Lattice gas on the ruby lattice, with V₁, V₂, V₄ and W

The infinite ruby lattice has sites (−1,−1), (2,−1), (1,1), (3,1), (−1,2), (1,3), repeated with periods (5,0) and (0,5), with metric R² = x² + xy + y². Each site has an occupation n = 0 or 1, and H = Σ V nᵢnⱼ + Σ W nᵢnⱼnₖ, counting each pair once, with couplings labelled by symmetry class. W acts on every image of the right triangle (2,−1), (1,1), (3,1) (2 per site).

class | R² | example | pairs per site
1 | 3 | (2,−1) to (1,1) | 1
2 | 4 | (1,1) to (3,1) | 1
4 | 9 | (−2,1) to (1,1) | 1

Bound the least energy per site E₀ at each density θ from 0 to 1, for (V₁, V₂, V₄, W) = (5, 3, 1, −1), (−10, 3, 8, 2), (−12, 1, 4, 2), (10, 11, 9, 3) and (2, 2, 1, 1).

With spatial averages θ = ⟨n⟩, P = ⟨nᵢnⱼ⟩ and T = ⟨nᵢnⱼnₖ⟩, the energy per site is E = V₁P₁ + V₂P₂ + V₄P₄ + 2WT. An inequality that holds in every state of a small cluster can be averaged over all the cluster's symmetry images. That makes it a linear constraint on these moments in any configuration, periodic or not. Below, a, b, c, … are the values on a cluster's sites, in order, and brackets give the classes of their pairs. Coexisting domains of two structures attain the chord between their points (θ, E). Kanamori's method proves a chord to be E₀ by writing E minus the chord as a sum of nonnegative terms.

For (5, 3, 1, −1), E = 5P₁ + 3P₂ + P₄ − 2T. A search of periodic cells suggests these structures, with moments (θ, P₁, P₂, P₄, T):
I: the empty lattice; (0, 0, 0, 0, 0); E = 0
II: particles only where x + y ≡ 2, 3 mod 5 (6-site cell); (1/3, 0, 0, 0, 0); E = 0
III: particles only where y ≡ 1, 4, 7, 8 mod 10 (12-site cell); (1/2, 0, 1/6, 1/2, 0); E = 1
IV: vacancies only where x + y ≡ 2, 3 mod 5 (6-site cell); (2/3, 1/3, 1/3, 1/3, 1/3); E = 7/3
V: the full lattice; (1, 1, 1, 1, 1); E = 7

On the right triangle a (2,−1), b (1,1), c (3,1) [ab in class 1; abc in T], L₁ = ⟨ab(1−c)⟩ = P₁ − T ≥ 0.
Chord I–II is exact, as E = 2L₁ + 3P₁ + 3P₂ + P₄ ≥ 0.
On the equilateral triangle a (1,1), b (3,1), c (1,3) [all pairs in class 2], the integer N = a+b+c has ⟨N⟩ = 3θ and ⟨N²⟩ = 3θ + 6P₂, so (N−1)(N−2) ≥ 0 gives L₂ = 1 − 3θ + 3P₂ ≥ 0.
On (−2,1), (1,1), (−1,2) [ac, bc in class 1; ab in 4], (a+b+c−1)(a+b+c−2) ≥ 0 gives L₃ = 1 − 3θ + 2P₁ + P₄ ≥ 0.
Chord II–III is exact, as E − (6θ − 2) = 2L₁ + L₂ + L₃ + P₁ ≥ 0.
On (2,−1), (1,1) [in class 1], L₄ = ⟨(1−a)(1−b)⟩ = 1 − 2θ + P₁ ≥ 0.
Chord III–IV is exact, as E − (8θ − 3) = 2L₁ + L₂ + L₃ + L₄ ≥ 0.
On (−2,1), (1,1) [in class 4], L₅ = ⟨(1−a)(1−b)⟩ = 1 − 2θ + P₄ ≥ 0.
On (1,1), (3,1) [in class 2], L₆ = ⟨(1−a)(1−b)⟩ = 1 − 2θ + P₂ ≥ 0.
Chord IV–V is exact, as E − (14θ − 7) = 2L₁ + 3L₄ + L₅ + 3L₆ ≥ 0.

So at chemical potential μ the ground state has θ = 1/3 for 0 < μ < 6, θ = 1/2 for 6 < μ < 8 and θ = 2/3 for 8 < μ < 14. A linear program at fixed θ also bounds E₀, starting from the range that the one-site moment leaves each term alone (Fréchet's inequalities). The table gives its bound at the θ of II, III and IV as larger clusters are admitted, and the worst gap there, relative to the 29/27 by which IV beats a random arrangement with the same θ, which has E = 92/27.

θ | 1/3 | 1/2 | 2/3 | gap
each term alone (Fréchet) | −2/3 | −1 | 5/3 | 186%
plus L on ≤ 3 sites | 0 | 1 | 7/3 | 0

For (−10, 3, 8, 2), E = −10P₁ + 3P₂ + 8P₄ + 4T. The candidates are:
I: θ = 0, E = 0
VI: particles only where 2x − y ≡ 1 mod 5 (6-site cell); (1/3, 1/6, 0, 0, 0); E = −5/3
VII: particles only where y ≡ 3, 4 mod 5 (6-site cell); (1/2, 1/3, 1/6, 1/6, 0); E = −3/2
VIII: vacancies only where x − y ≡ 2 mod 5 (6-site cell); (2/3, 1/2, 1/3, 1/3, 1/6); E = −2/3
V: θ = 1, E = 5

On the sites of L₃, (a+b−c)(a+b−c−1) ≥ 0 gives L₇ = θ − 2P₁ + P₄ ≥ 0.
Chord I–VI is exact, as E + 5θ = 5L₇ + 3P₂ + 3P₄ + 4T ≥ 0.
On (1,−2), (−2,1), (1,1) [all pairs in class 4], (a+b+c−1)(a+b+c−2) ≥ 0 gives L₈ = 1 − 3θ + 3P₄ ≥ 0.
Chord VI–VII is exact, as E − (θ − 2) = L₂ + 5L₇ + L₈ + 4T ≥ 0.
On (2,−1), (1,1), (3,1) [ab in 1; bc in 2; abc in T], L₉ = ⟨b(1−a)(1−c)⟩ = θ − P₁ − P₂ + T ≥ 0.
Chord VII–VIII is exact, as E − (5θ − 4) = (7/3)L₂ + 3L₇ + (5/3)L₈ + 4L₉ ≥ 0.
Chord VIII–V is exact, as E − (17θ − 12) = 5L₅ + 7L₆ + 3L₇ + 4L₉ ≥ 0.
So θ = 1/3 for −5 < μ < 1, θ = 1/2 for 1 < μ < 5 and θ = 2/3 for 5 < μ < 17. At θ = 2/3 the linear program's bound, with Fréchet's inequalities always kept, drops from −2/3 to −5/3 without L₇ and −4/3 without L₉. No other single L matters there.

For (−12, 1, 4, 2), E = −12P₁ + P₂ + 4P₄ + 4T. The candidates are:
I: θ = 0, E = 0
IX: particles only where x − y ≡ 0 mod 3 (18-site cell); (1/3, 1/3, 0, 1/3, 0); E = −8/3
VIII: θ = 2/3, E = −11/3
V: θ = 1, E = −3

Chord I–IX is exact, as E + 8θ = 4L₇ + 4L₉ + 5P₂ ≥ 0.
Chord IX–VIII is exact, as E − (−3θ − 5/3) = (5/3)L₂ + 4L₇ + 4L₉ ≥ 0.
Chord VIII–V is exact, as E − (2θ − 5) = 5L₆ + 4L₇ + 4L₉ ≥ 0.
So θ = 1/3 for −8 < μ < −3 and θ = 2/3 for −3 < μ < 2. At θ = 1/3 the linear program's bound drops from −8/3 to −4 without L₇. No other single L matters there.

For (10, 11, 9, 3), E = 10P₁ + 11P₂ + 9P₄ + 6T. The candidates are:
I: θ = 0, E = 0
II: θ = 1/3, E = 0
X: particles only at (−1,−3), (−1,−1), (1,1), (−1,2), (2,4), (3,6), with periods (5,0), (−5,10) (12-site cell); (1/2, 1/6, 1/6, 1/6, 0); E = 5
XI: vacancies only at (−1,−1), (1,1), (2,4), (3,6), with periods (5,0), (−5,10) (12-site cell); (2/3, 1/3, 1/3, 1/3, 1/6); E = 11
XII: vacancies only at (6,−2), (−1,−1), (1,1), (4,2), (−3,4), (3,6), with periods (10,0), (0,10) (24-site cell); (3/4, 1/2, 1/2, 1/2, 1/4); E = 33/2
V: θ = 1, E = 36

Chord I–II is exact, as E = 10P₁ + 11P₂ + 9P₄ + 6T ≥ 0.
Chord II–X is exact, as E − (30θ − 10) = (11/3)L₂ + 5L₃ + (4/3)L₈ + 6T ≥ 0.
On the rectangle a (2,−1), b (4,−1), c (1,1), d (3,1), add these lines, whose means follow the arrows:
  −(a + b + c + d) → −4θ
  abc + abd + acd + bcd → 4T
Over 2⁴ states the least sum is −2, so L₁₀ = 1 − 2θ + 2T ≥ 0.
Chord X–XI is exact, as E − (36θ − 13) = (11/3)L₂ + 5L₃ + (4/3)L₈ + 3L₁₀ ≥ 0.
Chord XI–XII is exact, as E − (66θ − 33) = 10L₄ + 9L₅ + 11L₆ + 3L₁₀ ≥ 0.
Chord XII–V is exact, as E − (78θ − 42) = 16L₄ + 9L₅ + 17L₆ + 6L₉ ≥ 0.
So θ = 1/3 for 0 < μ < 30, θ = 1/2 for 30 < μ < 36, θ = 2/3 for 36 < μ < 66 and θ = 3/4 for 66 < μ < 78. At θ = 2/3 the linear program's bound drops from 11 to 10 without L₁₀. No other single L matters there.

For (2, 2, 1, 1), E = 2P₁ + 2P₂ + P₄ + 2T. The candidates are:
I: θ = 0, E = 0
II: θ = 1/3, E = 0
III: θ = 1/2, E = 5/6
XI: θ = 2/3, E = 2
XII: θ = 3/4, E = 3
V: θ = 1, E = 7

Chord I–II is exact, as E = 2P₁ + 2P₂ + P₄ + 2T ≥ 0.
Chord II–III is exact, as E − (5θ − 5/3) = (2/3)L₂ + L₃ + 2T ≥ 0.
Chord III–XI is exact, as E − (7θ − 8/3) = (2/3)L₂ + L₃ + L₁₀ ≥ 0.
Chord XI–XII is exact, as E − (12θ − 6) = 2L₄ + L₅ + 2L₆ + L₁₀ ≥ 0.
Chord XII–V is exact, as E − (16θ − 9) = 4L₄ + L₅ + 4L₆ + 2L₉ ≥ 0.
So θ = 1/3 for 0 < μ < 5, θ = 1/2 for 5 < μ < 7, θ = 2/3 for 7 < μ < 12 and θ = 3/4 for 12 < μ < 16. At θ = 2/3 the linear program's bound drops from 2 to 5/3 without L₁₀. No other single L matters there.

The searches whose results were kept took 0.6 s.